Bounds on the magnetization curve of the spin-1/2 Heisenberg antiferromagnet on the anisotropic kagome lattice, J = (1/2, 1)

Spins 1/2 sit on the infinite anisotropic kagome lattice. Its 2D cell has three sites (A, B1, B2), and B1(0,1) is B1 shifted by (0,1) cells. Each cell's six bonds form two symmetry classes:
class 1, J₁ = 1/2: A–B1, A–B1(0,1), A–B2, A–B2(−1,1) (making a connected net)
class 2, J₂ = 1: B1–B2, B1–B2(−1,0) (making chains)
H = Σ J Sᵢ·Sⱼ − h Σ Sᶻᵢ counts each bond once, with ħ = 1. Bound the ground-state energy per site e at every h ≥ 0, and the field h* at which all spins become polarized.

Decimal bounds and ranges are rounded outwards (lower ends down, upper ends up), the cone's coefficient of sin²θ up and its highest h down. Gaps and the trial energy's size come from the rounded bounds.

Let c₁, c₂ be the mean of ⟨S·S⟩ over each class, and m that of ⟨Sᶻ⟩, which by site letter is m = (1/3)m(A) + (2/3)m(B). Then e = (2/3)c₁ + (2/3)c₂ − hm. A piece with total spin T has Tᶻ ≤ T, so any rising line under its levels, plotted against T, is an operator inequality in Tᶻ. Averaged over the piece's symmetry copies, it holds for these means in any state. S₁, S₂, … are a piece's spins as listed, and a sum of spins shares its letter with its quantum number.

The bond A–B1 has levels −3/4, 1/4 at T = 0, 1, so c₁ ≥ max[−3/4, m(A) + m(B) − 3/4].
The bond B1–B2 likewise gives c₂ ≥ max[−3/4, 2m(B) − 3/4].
(a) On the triangle {A, B1, B2}, T = S₁+S₂+S₃ gives S₁·S₂ + S₁·S₃ + S₂·S₃ = (1/2)T(T+1) − 9/8. Its lowest level for each T is −3/4, 3/4 at T = 1/2, 3/2, and Tᶻ averages to m(A) + 2m(B). So
  2c₁ + c₂ ≥ max[−3/4, (3/2)m(A) + 3m(B) − 3/2].
(b) On the two-arm star {B1, B2, B2(−1,0)}, K = S₂+S₃ and T = S₁+K give S₁·K = (1/2)T(T+1) − (1/2)K(K+1) − 3/8. Its lowest level for each T is −1, 1/2 at T = 1/2, 3/2, and Tᶻ averages to 3m(B). So
  2c₂ ≥ max[−1, (9/2)m(B) − 7/4].

Minimizing e under these, with c₁ ≤ 1/4, c₂ ≤ 1/4, |m(A)| ≤ 1/2 and |m(B)| ≤ 1/2, gives a broken line:
h | optimal c₁, c₂ | optimal m(A), m(B) | e ≥
0 to 3/2 | −1/8, −1/2 | 1/4, 1/8 | −5/12 − (1/6)h
3/2 to 5/2 | 1/16, −1/2 | 1/2, 1/8 | −7/24 − (1/4)h
above 5/2 | 1/4, 1/4 | 1/2, 1/2 | 1/3 − (1/2)h
As e is concave in h, and its slope is at least −1/2, only the corners need proof, each by a positive combination of the inequalities:
  h = 0: e = (1/3)(2c₁ + c₂) + (1/3)c₂ ≥ −1/4 − 1/6 = −5/12
  h = 3/2: e = (1/6)(4c₁ + 2c₂ − 3m(A) − 6m(B)) + (1/3)c₂ ≥ −1/2 − 1/6 = −2/3
  h = 5/2: e = (1/3)(−m(A)) + (1/3)(c₂ − 2m(B)) + (1/6)(4c₁ + 2c₂ − 3m(A) − 6m(B)) ≥ −1/6 − 1/4 − 1/2 = −11/12

Trial states give upper bounds. In the cone state the spins have azimuth 0° at A, 105° at B1, 255° at B2 in every cell, and one polar angle θ. So e ≤ −0.1874 sin²θ + (1/3) cos²θ − (1/2)h cos θ, which is least at cos θ ≈ 0.4801 h, up to 1.
State 1 has B1 down and the rest up: c₁ = 0, c₂ = −1/4 and m = 1/6, so e ≤ −1/6 − (1/6)h.
State 2 has all spins up: c₁ = 1/4, c₂ = 1/4 and m = 1/2, so e ≤ 1/3 − (1/2)h.

The pieces are added one at a time below. Gaps are relative to 0.187, the size of the trial energy at h = 0. The last column is what the inequalities allow once e is at most the trial energy, before that is rounded.
h | e ≥ from bonds | with (a) | with (b) | e ≤ | gap | m over its saturated value
0 | −1.000 | −0.500 | −0.417 | −0.187 (cone) | 123% | ≤ 0.59
0.5 | −1.000 | −0.584 | −0.500 | −0.250 (state 1) | 134% | ≤ 0.67
1 | −1.000 | −0.667 | −0.584 | −0.333 (state 1) | 134% | ≤ 0.78
1.5 | −1.000 | −0.750 | −0.667 | −0.457 (cone) | 112% | 0.05 to 0.92
2 | −1.000 | −0.834 | −0.792 | −0.667 (cone) | 67% | 0.25 to 1.00

Above h = 5/2 the lower bound equals the polarized state's energy, so h* ≤ 5/2 = 2.5. The cone is lower than that state up to h = 2.082. Small tilts εu, with u = 0, 1, −1 on A, B1, B2, do better. As Σ(uᵢ − uⱼ)² is 4 and 8 by class, they change a cell's energy by ε²/2 times hΣSᵢuᵢ² − ΣJSᵢSⱼ(uᵢ − uⱼ)² = h − 5/2, which is negative for h < 5/2. So h* = 5/2 exactly.